A lower bound from an effective Hamiltonian: 6 electrons in 6 orbitals of dihydroxycarbene with its O1–C and C–O3 bonds stretched to 1.50 Å

Dihydroxycarbene (CH₂O₂, SMILES O[C]O, with its heavy atoms numbered from the left), with its O1–C and C–O3 bonds stretched from 1.29 to 1.50 Å. We keep 6 electrons in 6 localized RHF/cc-pVDZ orbitals, and freeze the other 18. Filled in the mean field: 1 = p(O1), 2 = σ(O1–C), 3 = σ(C–O3). Empty: 4 = σ*(O1–C), 5 = σ*(C–O3), 6 = p(C).
H = Σ h_pq E_pq + ½ Σ (pq|rs) (E_pq E_rs − δ_qr E_ps), where E_pq = a†_p↑ a_q↑ + a†_p↓ a_q↓. It is defined by these rounded integrals, in millihartree, with h_pq = h_qp and (pq|rs) = (qp|rs) = (rs|pq). Any others are small, and are set to zero.
h11 = −2971, h22 = −3594, h33 = −2934, h44 = −2523, h55 = −2111, h66 = −2322, h16 = 117, h23 = −63, h24 = −229, h25 = −6, h34 = 86, h35 = −140, h45 = 129
(11|11) = 706, (11|22) = 622, (11|33) = 264, (11|44) = 516, (11|55) = 300, (11|66) = 362, (22|22) = 795, (22|33) = 349, (22|44) = 655, (22|55) = 406, (22|66) = 455, (33|33) = 795, (33|44) = 406, (33|55) = 655, (33|66) = 455, (44|44) = 637, (44|55) = 474, (44|66) = 509, (55|55) = 637, (55|66) = 509, (66|66) = 568
(12|12) = 56, (14|14) = 23, (15|15) = 2, (16|16) = 54, (23|23) = 7, (24|24) = 174, (25|25) = 15, (26|26) = 15, (34|34) = 15, (35|35) = 174, (36|36) = 15, (45|45) = 33, (46|46) = 32, (56|56) = 32
(11|16) = −112, (11|23) = −5, (11|24) = 152, (11|25) = −17, (11|34) = −24, (11|35) = 45, (11|45) = −17, (22|16) = −47, (22|23) = 4, (22|24) = 98, (22|25) = −13, (22|34) = −34, (22|35) = 79, (22|45) = −20, (33|16) = 47, (33|23) = 4, (33|24) = −79, (33|25) = 34, (33|34) = 13, (33|35) = −98, (33|45) = −20, (44|16) = −8, (44|23) = 6, (44|24) = 6, (44|25) = −7, (44|34) = −20, (44|35) = 95, (55|16) = 52, (55|23) = 6, (55|24) = −95, (55|25) = 20, (55|34) = 7, (55|35) = −6, (66|16) = 53, (66|23) = 8, (66|24) = −83, (66|25) = 4, (66|34) = −4, (66|35) = 83, (66|45) = 11
(12|14) = 23, (12|26) = 2, (12|36) = 5, (12|46) = −24, (12|56) = 6, (13|14) = −2, (13|26) = 2, (13|36) = 3, (13|56) = 4, (14|15) = −2, (14|26) = −12, (14|36) = −2, (14|46) = 2, (14|56) = −3, (15|26) = 2, (15|36) = 4, (15|56) = 7, (16|23) = 5, (16|24) = −76, (16|25) = 7, (16|34) = 4, (16|35) = 12, (16|45) = 7, (23|24) = −14, (23|25) = 8, (23|34) = −8, (23|35) = 14, (23|45) = −10, (24|25) = −16, (24|34) = −4, (24|35) = −30, (24|45) = −10, (25|34) = −8, (25|35) = −4, (25|45) = −17, (26|36) = 5, (26|46) = −17, (26|56) = 7, (34|35) = −16, (34|45) = 17, (35|45) = 10, (36|46) = −7, (36|56) = 17, (46|56) = −7

The aim is a lower bound on the lowest singlet level of one symmetry from a small matrix. The search is for the few configurations that have to be treated exactly. The exact low levels and their states were computed first, by diagonalization. No proof relies on them, but they were used to pose the problem, and help to choose the symmetry, where to start, which bounds to try or keep and when to stop. A ket such as |u2200d⟩ is the normalized, spin-adapted configuration with those occupations n1, n2, …, where u and d are single electrons that raise and lower the running spin by ½ (Condon–Shortley phases, creators in orbital order). Numbers are shown rounded, so 0.00 need not be exactly zero, and bounds are rounded outwards. Any number whose inputs aren't all shown comes from unrounded values, and a list of the lowest or largest may stop within a tie.

Setting up
Every term of H conserves the parity of n1 + n6. E₁ ≤ E₂ ≤ … are the levels of H on the 95 singlet configurations of 6 electrons with n1 + n6 even.
Measure energies from ⟨222000|H|222000⟩ = 2h11 + 2h22 + 2h33 + (11|11) + (22|22) + (33|33) + 4(11|22) + 4(11|33) + 4(22|33) − 2(12|12) − 2(23|23) = −2·2971 − 2·3594 − 2·2934 + 706 + 795 + 795 + 4·622 + 4·264 + 4·349 − 2·56 − 2·7 = −11888. The mean field of |222000⟩, F_pq = h_pq + Σ_r n_r [(pq|rr) − ½(pr|rq)], has F11 = −549, F22 = −920, F33 = −920, F44 = 419, F55 = 420, F66 = 138, F23 = −65 and F45 = 49, with the rest at most 2 in size.
The lowest diagonal energies:
  |222000⟩ at 0
  ⟨u2200d|H|u2200d⟩ = F66 − F11 − (11|66) + 2(16|16) = 138 + 549 − 362 + 2·54 = 433 (p(O1) → p(C))
  ⟨22ud00|H|22ud00⟩ = F44 − F33 − (33|44) + 2(34|34) = 419 + 920 − 406 + 2·15 = 963 (σ(C–O3) → σ*(O1–C))
  |2u20d0⟩ at 964, |2u2d00⟩ at 1032

Round 1
Gershgorin's theorem, with positive weights w, comes from a square (w_g c_f ± w_f c_g)² in the amplitudes of each two coupled configurations. Outside a chosen model space, it puts H above the diagonal matrix G_f = H_ff − R_f/w_f, with R_f = Σ |H_fg| w_g over the others outside. If the model space has m configurations, then by min-max level m + 1 is at least the lowest row G_f.
Take |222000⟩ as the model space. To reach a target t, start at w = 1 and keep raising each weight to the first whole number above R_f/(H_ff − t).
Take the target t = 0.2 H_ff − 300, the best for the fold below of ten that were tried, each raised by bisection as far as limited weights allow. 18 rows fall short, the worst needing 1757/646 = 2.7 for |u2200d⟩, 2133/1391 = 1.5 for |u2u0dd⟩ and 2366/1484 = 1.6 for |uu2d0d⟩. The weights settle at 38 for |u2200d⟩; 22 for |022002⟩ and |uu2d0d⟩; 17 for |0u2d02⟩; 16 for |ud2u0d⟩; 13 for |u2u0dd⟩ and |u0220d⟩; 2 to 12 for 79 more; 1 elsewhere. For example:
  |u2200d⟩: 433 − (239·22 to |uu2d0d⟩ + 233·22 to |022002⟩ + 14160 to 38 others)/38 = −213
Let i and j run over a model space, and on the span of the other configurations let H be at least a diagonal matrix with entries b_f > e. Completing the square in their amplitudes folds them into the effective Hamiltonian M_ij = H_ij − Σ_f H_if H_fj/(b_f − e) (Löwdin's partitioning). As H − e has no more negative eigenvalues than M − e, and M falls as e rises, level k is at least the lesser of e and M's k-th eigenvalue.
Fold into |222000⟩, with b_f = 0.2 H_ff − 300 and e = −280. This e is a round value near the best one, which was found numerically. The largest terms:
  |220020⟩: coupling 174; H_ff = 1840, b_f − e = 348
  |202200⟩: coupling 174; H_ff = 1838, b_f − e = 348
  |uu2d0d⟩: coupling −111; H_ff = 1480, b_f − e = 276
  |ud2u0d⟩: coupling 88; H_ff = 1390, b_f − e = 258
Then:
  M11 = 0 − 174²/348 − 174²/348 − 111²/276 − … = −280.22
So E₁ ≥ −280.3.
A configuration with the coupling v to M's eigenvector costs the bound v²/(b_f − e), against a second-order estimate of v²/(H_ff − e). Moving it into the model space should save about the difference, but moving in a low configuration may instead raise every b_f.
Candidates:
  |220020⟩: H_ff = 1840, v = 174, cost 87, estimate 14
  |202200⟩: H_ff = 1838, v = 174, cost 87, estimate 14
  |u2200d⟩: H_ff = 433, v = 0, cost 0, estimate 0
  |022002⟩: H_ff = 1308, v = 54, cost 12, estimate 1.8
Moving in each one, with a new scan of the targets for each:
  |220020⟩, with t = 0.2 H_ff − 300: E₁ ≥ −240
  |202200⟩, with t = 0.2 H_ff − 290: E₁ ≥ −229
  |u2200d⟩, with t = 190: E₁ ≥ −232
  |022002⟩, with t = 0.2 H_ff − 180: E₁ ≥ −224

Round 2
Take |222000⟩ and |022002⟩ as the model space.
Take the target t = 0.2 H_ff − 180. 23 rows fall short, the worst needing 1524/526 = 2.9 for |u2200d⟩, 2112/1271 = 1.7 for |u2u0dd⟩ and 2234/1364 = 1.6 for |uu2d0d⟩. The weights settle at 39 for |u2200d⟩; 22 for |uu2d0d⟩; 17 for |u2u0dd⟩ and |ud2u0d⟩; 15 for |u2d0ud⟩; 14 for |2u2d00⟩ and |u0220d⟩; 2 to 12 for 80 more; 1 elsewhere. For example:
  |u2200d⟩: 433 − (239·22 to |uu2d0d⟩ + 194·17 to |ud2u0d⟩ + 11965 to 37 others)/39 = −93
Fold into |222000⟩ and |022002⟩, with b_f = 0.2 H_ff − 180 and e = −224. The largest terms:
  |220020⟩: couplings 174, 0; H_ff = 1840, b_f − e = 412
  |202200⟩: couplings 174, 0; H_ff = 1838, b_f − e = 412
  |u2200d⟩: couplings 0, 233; H_ff = 433, b_f − e = 131
  |uu2d0d⟩: couplings −111, −132; H_ff = 1480, b_f − e = 340
  |0u2d02⟩: couplings 0, −608; H_ff = 2610, b_f − e = 566
Then:
  M11 = 0 − 174²/412 − 174²/412 − 111²/340 − … = −223.4
  M22 = 1308 − 608²/566 − 233²/131 − 132²/340 − … = 51.1
  M12 = 54 − 111·132/340 − 88·28/322 − 23·32/296 + … = −3.1
M's lower triangle:
  |222000⟩: −223.4
  |022002⟩: −3.1, 51.13
Its eigenvalues are −223.4 and 51.2. So E₁ ≥ −224.
The eigenvector for E₁ is (1.00, 0.01). Candidates:
  |220020⟩: H_ff = 1840, v = 174, cost 73, estimate 15
  |202200⟩: H_ff = 1838, v = 174, cost 74, estimate 15
  |u2200d⟩: H_ff = 433, v = 2.6, cost 0.052, estimate 0.010
  |uu2d0d⟩: H_ff = 1480, v = −112, cost 37, estimate 7.4
Moving in each pair, with a new scan of the targets for each:
  |220020⟩ and |202200⟩, with t = 0.2 H_ff − 170: E₁ ≥ −178
  |220020⟩ and |u2200d⟩, with t = 0.2 H_ff + 20: E₁ ≥ −166
  |220020⟩ and |uu2d0d⟩, with t = 0.2 H_ff − 60: E₁ ≥ −150
  |202200⟩ and |u2200d⟩, with t = 0.2 H_ff + 20: E₁ ≥ −159
  |202200⟩ and |uu2d0d⟩, with t = 0.2 H_ff − 60: E₁ ≥ −158
  |u2200d⟩ and |uu2d0d⟩, with t = 260: E₁ ≥ −123

Round 3
Take |222000⟩, |022002⟩, |u2200d⟩ and |uu2d0d⟩ as the model space.
Take the target t = 260. 15 rows fall short, the worst needing 1143/704 = 1.6 for |2u20d0⟩, 1552/922.5 = 1.7 for |u2d0ud⟩ and 2049/1103.5 = 1.9 for |u2u0dd⟩. The weights settle at 7 for |u2u0dd⟩; 6 for |u2d0ud⟩; 5 for |22ud00⟩, |22u0d0⟩ and |u2ud0d⟩; 2 to 4 for 54 more; 1 elsewhere. For example:
  |u2u0dd⟩: 1363.5 − (183·6 to |u2d0ud⟩ + 233·4 to |uuuddd⟩ + 5316 to 44 others)/7 = 314
Fold into |222000⟩, |022002⟩, |u2200d⟩ and |uu2d0d⟩, with b_f = G_f and e = −123. The largest terms:
  |202200⟩: couplings 174, 0, 0, −132; H_ff = 1838, b_f − e = 815
  |u2002d⟩: couplings 0, 0, 174, 0; H_ff = 2294, b_f − e = 622
  |ud2u0d⟩: couplings 88, 28, 194, −165; H_ff = 1390, b_f − e = 480
  |uu0d2d⟩: couplings 0, 0, 0, 174; H_ff = 3353, b_f − e = 521
  |u0220d⟩: couplings 0, 0, 174, −400; H_ff = 2541, b_f − e = 493
  |0u2d02⟩: couplings 0, −608, −140, 250; H_ff = 2610, b_f − e = 495
Then:
  M11 = 0 − 174²/684 − 174²/815 − 88²/480 − … = −107.7
  M22 = 1308 − 608²/495 − 174²/1006 − 174²/1803 − … = 474.9
  M33 = 433 − 194²/480 − 174²/493 − 174²/622 − … = 154.8
  M44 = 1480 − 400²/493 − 250²/495 − 174²/521 − … = 841.8
  M24 = −131.6 + 608·250/495 + 174·111/1803 + 28·165/480 + … = 193.9
M's lower triangle:
  |222000⟩: −107.73
  |022002⟩: 45.5, 474.93
  |u2200d⟩: −39.5, 42.1, 154.8
  |uu2d0d⟩: −51.7, 193.88, 56.1, 841.8
Its eigenvalues are −121.9, 153.7, 399.7 and 932.3. So E₁ ≥ −123.

A trial state for E₁
Let ψ be the normalized lowest state in a trial space of selected configurations, with the mean μ (an upper bound), the residual r = (H − μ)ψ and the variance σ² = |r|². Select |222000⟩, |022002⟩, |u2200d⟩ and |uu2d0d⟩. Then μ = −11.4 and σ² = 72400. Here ψ = 0.99|222000⟩ + 0.08|uu2d0d⟩ + 0.07|u2200d⟩ − 0.04|022002⟩.
The largest |r| are 173 on |220020⟩, 162 on |202200⟩ and 86 on |ud2u0d⟩. Add all above 50, which takes the trial space from four to seven configurations. Then μ = −46.5 and σ² = 12000.

Result
So E₁ lies in [−123, −46.5], a window of 76.5. Diagonalization gives E₁ = −51.8 and E₂ = 275 (computed).

A second case: 6 electrons in 6 orbitals of dihydroxycarbene

Dihydroxycarbene (CH₂O₂, SMILES O[C]O, with its heavy atoms numbered from the left). Bond lengths in Å: O1–C, C–O3 1.29. We keep 6 electrons in 6 localized RHF/cc-pVDZ orbitals, and freeze the other 18. Filled in the mean field: 1 = p(O1), 2 = σ(O1–C), 3 = σ(C–O3). Empty: 4 = σ*(O1–C), 5 = σ*(C–O3), 6 = p(C).
Now H has these integrals:
h11 = −3173, h22 = −4128, h33 = −3481, h44 = −2571, h55 = −2157, h66 = −2506, h16 = 105, h23 = −99, h24 = −199, h25 = −19, h34 = 92, h35 = −135, h45 = 148
(11|11) = 703, (11|22) = 669, (11|33) = 308, (11|44) = 561, (11|55) = 343, (11|66) = 415, (22|22) = 905, (22|33) = 400, (22|44) = 733, (22|55) = 455, (22|66) = 505, (33|33) = 905, (33|44) = 455, (33|55) = 733, (33|66) = 505, (44|44) = 684, (44|55) = 508, (44|66) = 535, (55|55) = 684, (55|66) = 535, (66|66) = 568
(12|12) = 76, (13|13) = 2, (14|14) = 27, (15|15) = 4, (16|16) = 71, (23|23) = 7, (24|24) = 169, (25|25) = 16, (26|26) = 18, (34|34) = 16, (35|35) = 169, (36|36) = 18, (45|45) = 37, (46|46) = 37, (56|56) = 37
(11|16) = −116, (11|23) = −2, (11|24) = 135, (11|25) = −13, (11|34) = −24, (11|35) = 45, (11|45) = −21, (22|16) = −52, (22|23) = 4, (22|24) = 102, (22|25) = −13, (22|34) = −35, (22|35) = 79, (22|45) = −27, (33|16) = 60, (33|23) = 4, (33|24) = −79, (33|25) = 35, (33|34) = 13, (33|35) = −102, (33|45) = −27, (44|16) = −13, (44|23) = 4, (44|24) = 22, (44|25) = −8, (44|34) = −20, (44|35) = 87, (44|45) = −8, (55|16) = 61, (55|23) = 4, (55|24) = −87, (55|25) = 20, (55|34) = 8, (55|35) = −22, (55|45) = −8, (66|16) = 50, (66|23) = 5, (66|24) = −63, (66|25) = 3, (66|34) = −3, (66|35) = 63, (66|45) = 3
(12|14) = 25, (12|36) = 7, (12|46) = −35, (12|56) = 10, (13|14) = −3, (13|15) = 2, (13|26) = 3, (13|36) = 5, (13|46) = −3, (13|56) = 6, (14|15) = −3, (14|26) = −17, (14|36) = −3, (14|46) = 2, (14|56) = −5, (15|26) = 3, (15|36) = 5, (15|46) = −3, (15|56) = 10, (16|23) = 5, (16|24) = −83, (16|25) = 7, (16|34) = 5, (16|35) = 11, (16|45) = 7, (23|24) = −12, (23|25) = 8, (23|34) = −8, (23|35) = 12, (23|45) = −12, (24|25) = −14, (24|34) = −5, (24|35) = −25, (24|45) = −9, (25|34) = −9, (25|35) = −5, (25|45) = −19, (26|36) = 7, (26|46) = −17, (26|56) = 9, (34|35) = −14, (34|45) = 19, (35|45) = 9, (36|46) = −9, (36|56) = 17, (46|56) = −12

The aim is a lower bound on the lowest singlet level of one symmetry from a small matrix. The search is for the few configurations that have to be treated exactly. Again the exact levels and states were used to pose the problem, and help to choose the symmetry, where to start, which bounds to try or keep and when to stop.

Setting up
Every term of H conserves the parity of n1 + n6. E₁ ≤ E₂ ≤ … are the levels of H on the 95 singlet configurations of 6 electrons with n1 + n6 even.
Measure energies from ⟨222000|H|222000⟩ = 2h11 + 2h22 + 2h33 + (11|11) + (22|22) + (33|33) + 4(11|22) + 4(11|33) + 4(22|33) − 2(12|12) − 2(13|13) − 2(23|23) = −2·3173 − 2·4128 − 2·3481 + 703 + 905 + 905 + 4·669 + 4·308 + 4·400 − 2·76 − 2·2 − 2·7 = −13713. The mean field of |222000⟩ has F11 = −594, F22 = −1168, F33 = −1169, F44 = 715, F55 = 716, F66 = 237, F23 = −95 and F45 = 29, with the rest at most 2 in size.
The lowest diagonal energies:
  |222000⟩ at 0
  ⟨u2200d|H|u2200d⟩ = F66 − F11 − (11|66) + 2(16|16) = 237 + 594 − 415 + 2·71 = 558 (p(O1) → p(C))
  ⟨022002|H|022002⟩ = 2F66 − 2F11 + (11|11) + (66|66) − 4(11|66) + 2(16|16) = 2·237 + 2·594 + 703 + 568 − 4·415 + 2·71 = 1415 (p(O1)² → p(C)²)
  ⟨22ud00|H|22ud00⟩ = F44 − F33 − (33|44) + 2(34|34) = 715 + 1169 − 455 + 2·16 = 1461 (σ(C–O3) → σ*(O1–C))
  |2u20d0⟩ at 1461, |2u2d00⟩ at 1488

Round 1
Take |222000⟩ as the model space.
Take the target t = 0.4 H_ff − 240, the best for the fold below of ten that were tried, each raised by bisection as far as limited weights allow. 17 rows fall short, the worst needing 1632/575 = 2.8 for |u2200d⟩, 1749/1089 = 1.6 for |022002⟩ and 2247/1451 = 1.5 for |uu2d0d⟩. The weights settle at 36 for |u2200d⟩; 23 for |022002⟩; 19 for |uu2d0d⟩; 17 for |0u2d02⟩; 13 for |ud2u0d⟩; 11 for |2u2d00⟩ and |u0220d⟩; 2 to 10 for 80 more; 1 elsewhere. For example:
  |u2200d⟩: 558 − (235·23 to |022002⟩ + 194·19 to |uu2d0d⟩ + 11543 to 37 others)/36 = −15
Fold into |222000⟩, with b_f = 0.4 H_ff − 240 and e = −111. This e is a round value near the best one, which was found numerically. The largest terms:
  |220020⟩: coupling 169; H_ff = 2765, b_f − e = 977
  |202200⟩: coupling 169; H_ff = 2761, b_f − e = 975
  |uu2d0d⟩: coupling −114; H_ff = 2018.5, b_f − e = 678
  |ud2u0d⟩: coupling 100; H_ff = 1959.5, b_f − e = 655
Then:
  M11 = 0 − 169²/975 − 169²/977 − 114²/678 − … = −111.32
So E₁ ≥ −111.4.
Candidates:
  |220020⟩: H_ff = 2765, v = 169, cost 29, estimate 9.9
  |202200⟩: H_ff = 2761, v = 169, cost 29, estimate 9.9
  |u2200d⟩: H_ff = 558, v = 0, cost 0, estimate 0
  |uu2d0d⟩: H_ff = 2018.5, v = −114, cost 19, estimate 6.1
  |022002⟩: H_ff = 1415, v = 71, cost 12, estimate 3.3
Moving in each pair, with a new scan of the targets for each:
  |220020⟩ and |202200⟩, with t = 0.4 H_ff − 220: E₁ ≥ −72.0
  |220020⟩ and |u2200d⟩, with t = 0.2 H_ff + 530: E₁ ≥ −77.0
  |220020⟩ and |uu2d0d⟩, with t = 170: E₁ ≥ −64.8
  |220020⟩ and |022002⟩, with t = 0.4 H_ff − 90: E₁ ≥ −74.2
  |202200⟩ and |u2200d⟩, with t = 780: E₁ ≥ −66.0
  |202200⟩ and |uu2d0d⟩, with t = 0.5 H_ff − 280: E₁ ≥ −66.7
  |202200⟩ and |022002⟩, with t = 0.4 H_ff − 80: E₁ ≥ −71.1
  |u2200d⟩ and |uu2d0d⟩, with t = 890: E₁ ≥ −61.2
  |u2200d⟩ and |022002⟩, with t = 920: E₁ ≥ −70.7
  |uu2d0d⟩ and |022002⟩, with t = 270: E₁ ≥ −69.4

Round 2
Take |222000⟩, |u2200d⟩ and |uu2d0d⟩ as the model space.
Take the target t = 890. 14 rows fall short, the worst needing 1370/525 = 2.6 for |022002⟩, 1148/571 = 2.0 for |22ud00⟩ and 1249/571 = 2.2 for |2u20d0⟩. The weights settle at 8 for |022002⟩; 7 for |u2u0dd⟩; 6 for |22ud00⟩, |2u20d0⟩, |22u0d0⟩ and |u2d0ud⟩; 2 to 5 for 50 more; 1 elsewhere. For example:
  |022002⟩: 1415 − (503.5·4 to |0u2d02⟩ + 169·2 to |020022⟩ + 1781 to 24 others)/8 = 898
Fold into |222000⟩, |u2200d⟩ and |uu2d0d⟩, with b_f = G_f and e = −61.2. The largest terms:
  |202200⟩: couplings 169, 0, −144; H_ff = 2761, b_f − e = 1645
  |ud2u0d⟩: couplings 100, 171, −169; H_ff = 1959.5, b_f − e = 966
  |u0220d⟩: couplings 0, 169, −343; H_ff = 3527, b_f − e = 1489
  |022002⟩: couplings 71, 235, −144; H_ff = 1415, b_f − e = 960
  |0u2d02⟩: couplings 0, −149, 251; H_ff = 3111, b_f − e = 1153
Then:
  M11 = 0 − 169²/1630 − 169²/1645 − 100²/966 − … = −55.0
  M22 = 558 − 235²/960 − 171²/966 − 169²/1402 − … = 388.6
  M33 = 2018.5 − 343²/1489 − 251²/1153 − 169²/964 − … = 1762.0
  M23 = −193.5 + 169·343/1489 + 235·144/960 + 149·251/1153 + … = −52.7
  M13 = −114.3 + 100·169/966 + 169·144/1645 + 71·144/960 + … = −72.7
M's lower triangle:
  |222000⟩: −55.0
  |u2200d⟩: −36.6, 388.6
  |uu2d0d⟩: −72.7, −52.7, 1762.0
Its eigenvalues are −61.2, 390.0 and 1766.8. So E₁ ≥ −61.2.
The eigenvector for E₁ is (1.00, 0.09, 0.04). Candidates:
  |220020⟩: H_ff = 2765, v = 168, cost 17, estimate 10
  |2u20d0⟩: H_ff = 1461, v = 0.96, cost 0.001, estimate 0.001
  |202200⟩: H_ff = 2761, v = 162, cost 16, estimate 9.3
  |ud2u0d⟩: H_ff = 1959.5, v = 107, cost 12, estimate 5.7
  |022002⟩: H_ff = 1415, v = 85, cost 7.5, estimate 4.9
Moving in each pair, with a new scan of the targets for each, but keeping equal weights where they do nearly as well:
  |220020⟩ and |2u20d0⟩, with t = 900: E₁ ≥ −52.0
  |220020⟩ and |202200⟩, with t = 0.2 H_ff + 630: E₁ ≥ −46.6
  |220020⟩ and |ud2u0d⟩, with t = 900: E₁ ≥ −48.6
  |220020⟩ and |022002⟩, with t = 730: E₁ ≥ −51.7
  |2u20d0⟩ and |202200⟩, with t = 910: E₁ ≥ −51.3
  |2u20d0⟩ and |ud2u0d⟩, with t = 900: E₁ ≥ −51.8
  |2u20d0⟩ and |022002⟩, with equal weights: E₁ ≥ −61.8
  |202200⟩ and |ud2u0d⟩, with t = 900: E₁ ≥ −49.1
  |202200⟩ and |022002⟩, with t = 960: E₁ ≥ −53.1
  |ud2u0d⟩ and |022002⟩, with equal weights: E₁ ≥ −54.1

Round 3
Take |222000⟩, |u2200d⟩, |uu2d0d⟩, |220020⟩ and |202200⟩ as the model space.
Take the target t = 0.2 H_ff + 630. 22 rows fall short, the worst needing 1370/502 = 2.7 for |022002⟩, 1219/539 = 2.3 for |2u20d0⟩ and 1949/904 = 2.2 for |u2u0dd⟩. The weights settle at 36 for |022002⟩; 29 for |u2u0dd⟩; 26 for |u2d0ud⟩; 24 for |2u20d0⟩; 21 for |22ud00⟩ and |22u0d0⟩; 19 for |0u2d02⟩; 2 to 18 for 82 more; 1 elsewhere. For example:
  |022002⟩: 1415 − (503·19 to |0u2d02⟩ + 169·9 to |002202⟩ + 6692 to 24 others)/36 = 921
Fold into |222000⟩, |u2200d⟩, |uu2d0d⟩, |220020⟩ and |202200⟩, with b_f = 0.2 H_ff + 630 and e = −46.6. The largest terms:
  |2u2d00⟩: couplings −2.8, −131, 45, 0, −116; H_ff = 1488, b_f − e = 974
  |200220⟩: couplings 0, 0, 0, 169, 169; H_ff = 5494, b_f − e = 1775
  |ud2u0d⟩: couplings 100, 171, −169, 0, 13; H_ff = 1959.5, b_f − e = 1068.5
  |u0220d⟩: couplings 0, 169, −343, 0, 107; H_ff = 3527, b_f − e = 1382
  |022002⟩: couplings 71, 235, −144, 0, 0; H_ff = 1415, b_f − e = 960
  |0u2d02⟩: couplings 0, −149, 251, 0, 0; H_ff = 3111, b_f − e = 1299
Then:
  M11 = 0 − 100²/1068.5 − 71²/960 − 34²/1182 − … = −19.4
  M22 = 558 − 235²/960 − 171²/1068.5 − 169²/1336 − … = 390.4
  M33 = 2018.5 − 343²/1382 − 251²/1299 − 169²/1068.5 − … = 1789.2
  M44 = 2765 − 169²/1775 − 115²/975 − 122²/1210 − … = 2693.7
  M23 = −193.5 + 169·343/1382 + 235·144/960 + 149·251/1299 + … = −56.0
M's lower triangle:
  |222000⟩: −19.4
  |u2200d⟩: −34.9, 390.4
  |uu2d0d⟩: −89.2, −56.0, 1789.24
  |220020⟩: 168.6, −1.1, 13.2, 2693.7
  |202200⟩: 165.4, −31.0, −107.7, −18.7, 2690.41
Its eigenvalues are −46.6, 390.6, 1781.6, 2698.8 and 2720.1. So E₁ ≥ −46.6.

A trial state for E₁
Select |222000⟩, |u2200d⟩, |uu2d0d⟩, |220020⟩ and |202200⟩. Then μ = −26.1 and σ² = 20300. Here ψ = 0.99|222000⟩ − 0.06|220020⟩ − 0.06|202200⟩ + 0.05|uu2d0d⟩ + 0.02|u2200d⟩.
The largest |r| are 93 on |ud2u0d⟩, 67 on |022002⟩ and 33 on |2udud0⟩. Totals above each cut:
  above 30: three configurations, gain 7.9, share 70%
  above 20: eight configurations, gain 8.9, share 84%
  above 10: 21 configurations, gain 9.9, share 98%
  above 3: 31 configurations, gain 10, share 99.7%
Here the gains are second-order estimates, and the shares are parts of |r|². Add all above 10, and then any whose new residuals are above it, which takes the trial space from five to 30 configurations. Then μ = −37.1 and σ² = 492.

Result
So E₁ lies in [−46.6, −37.1], a window of 9.5. Diagonalization gives E₁ = −37.33 and E₂ = 437 (computed).